Grand potential of free fermions on a three-dimensional net with coordination 2, 4 and 6 at T = 1/2

The infinite net has sites A, B and C in each cell (r₁,r₂,r₃). The bonds are A–B, A–C(0,0,−1), B–B(0,0,1), B–C, B–C(−1,0,0), B–C(0,−1,0) and their translates, where a bare letter means cell 0. Spinless fermions hop with the one-particle matrix h, whose elements are −1 on every bond, at zero chemical potential. With Boltzmann's constant 1, bound W = −T ln 2 − Ω, where Ω is the grand potential per site.

Bounds are rounded outwards (lower ones down, upper ones up), and the gaps between them come from the printed numbers.

Over h's eigenvalues ε, Ω = ⟨ε⟩/2 − T⟨ln 2cosh(ε/2T)⟩. So W is the mean of g(x) = (1/2) ln cosh(√x) over the spectrum of x = h². As a sum of T ln(1 + x/ν²) over Matsubara frequencies ν, g has derivatives of alternating sign. The absolute entries of h map the site weights (1, 3, 2) to (5, 13, 10), at most 5 times as much, so x ≤ 25.

Summing the squares in a row of hᵏ gives the diagonal of h²ᵏ.
At A, h²: 2×1² = 2; h⁴: 2×2² + 6×1² = 14; h⁶: 8² + 6² + 7×2² + 18×1² = 146; h⁸: 22² + 3×14² + 2×12² + 2×11² + 6² + 2×4² + 12×3² + 15×2² + 20×1² = 1858.
At B, h²: 6×1² = 6; h⁴: 6² + 2×2² + 16×1² = 60; h⁶: 2×12² + 10² + 2×9² + 8² + 4×3² + 15×2² + 20×1² = 730; h⁸: 60² + 26² + 22² + 4×19² + 7×18² + 2×17² + 14² + 2×12² + 3×6² + 4×5² + 7×4² + 16×3² + 19×2² + 20×1² = 10094.
At C, h²: 4×1² = 4; h⁴: 4² + 2² + 14×1² = 34; h⁶: 10² + 2×9² + 6² + 2×4² + 10×2² + 26×1² = 396; h⁸: 34² + 26² + 5×18² + 5×14² + 2×13² + 2×11² + 4×6² + 7×4² + 4×3² + 26×2² + 28×1² = 5436.

For k = 0, 1, …, the moments mₖ = ⟨xᵏ⟩ begin 1, 4, 36, 424, 5796, 86944, 1387704, 23135256. The means of (25 − x)xᵏ begin 21, 64, 476, 4804, 57956, 785896.

A Gauss, Radau or Lobatto rule replaces the spectrum by a few weighted nodes with the same moments up to order K, fixing none, one or both ends of x's range as nodes. The others are the roots of a polynomial that is orthogonal under the weight which vanishes at those ends. The rule integrates a Hermite interpolant of g, whose remainder has one sign, so rules with a node at 0 give lower bounds and the others upper bounds.
K = 1: Lobatto gives (21/25) g(0) + (4/25) g(25), so W ≥ 0.344.
   Gauss gives g(4), so W ≤ 0.663.
K = 2: Radau gives (5/9) g(0) + (4/9) g(9), so W ≥ 0.513.
   Radau gives (441/461) g(64/21) + (20/461) g(25) ≈ 0.5178 + 0.0934, so W ≤ 0.612.
K = 3: Lobatto gives (59/119) g(0) + 0.4900 g(119/16) + (4/281) g(25) ≈ 0 + 0.499 + 0.031, so W ≥ 0.530.
   Gauss, from the roots of x² − 14x + 20, gives 0.77854 g(7 − √29) + 0.22146 g(7 + √29) ≈ 0.2544 + 0.3130, so W ≤ 0.568.
K = 4: Radau, from the roots of 5x² − 99x + 361, gives (145/361) g(0) + 0.4885 g((99 − √2581)/10) + 0.109857 g((99 + √2581)/10) ≈ 0 + 0.3699 + 0.1745, so W ≥ 0.544.
   Radau, from the roots of 295x² − 3521x + 4044, gives 0.7191 g(1.287) + 0.27515 g(10.648) + 0.005777 g(25) ≈ 0.1941 + 0.3538 + 0.0124, so W ≤ 0.561.
K = 5: Lobatto, from the roots of 337x² − 5927x + 18786, gives 0.3739 g(0) + 0.4780 g(4.148) + 0.1458 g(13.44) + 0.002295 g(25) ≈ 0 + 0.3251 + 0.2168 + 0.0049, so W ≥ 0.5468.
   Gauss, from the roots of 29x³ − 714x² + 4051x − 2796, gives 0.6001 g(0.7991) + 0.3348 g(7.305) + 0.06507 g(16.52) ≈ 0.1067 + 0.3372 + 0.1097, so W ≤ 0.5536.
K = 6: Radau, from the roots of 1165x³ − 35285x² + 293456x − 588979, gives 0.3251 g(0) + 0.42549 g(2.9538) + 0.20895 g(9.7135) + 0.040496 g(17.620) ≈ 0 + 0.22491 + 0.25340 + 0.07096, so W ≥ 0.5492.
   Radau, from the roots of 175590x³ − 3933635x² + 19879051x − 11589684, gives 0.5623 g(0.6689) + 0.34847 g(6.4610) + 0.088233 g(15.273) + 0.0009940 g(25) ≈ 0.08511 + 0.32319 + 0.14185 + 0.00214, so W ≤ 0.5523.

Gaps are relative to the last row's midpoint, W ≈ 0.550, and some odd K are skipped.
K | W ≥ | W ≤ | gap/W
6 | 0.5492 | 0.5523 | 0.56%
7 | 0.5497 | 0.5511 | 0.25%
8 | 0.55013 | 0.55076 | 0.11%
10 | 0.55031 | 0.55045 | 0.025%
12 | 0.550356 | 0.550385 | 0.0053%
14 | 0.5503657 | 0.5503722 | 0.0012%
These rules and 14 exact moments took 0.3 s. The high-temperature series begins 1 − 3/2 + 212/45 − 391/20 ≈ −15.34, with growing terms. At K = 8, knowing only x ≤ 50 gives W ≤ 0.55089, and having no ceiling W ≤ 0.55101, which multiply the gap by 1.2 and 1.4.

The derivatives of ½√x tanh(√x/2T) and of √x alternate too. At K = 14, the first gives the energy −0.757728 ≤ ⟨H − μN⟩ ≤ −0.757661 per site, hence for the entropy s = (⟨H − μN⟩ − Ω)/T, 0.27842 ≤ s ≤ 0.27857. The second gives −0.824 ≤ Ω ≤ −0.801 at T = 0.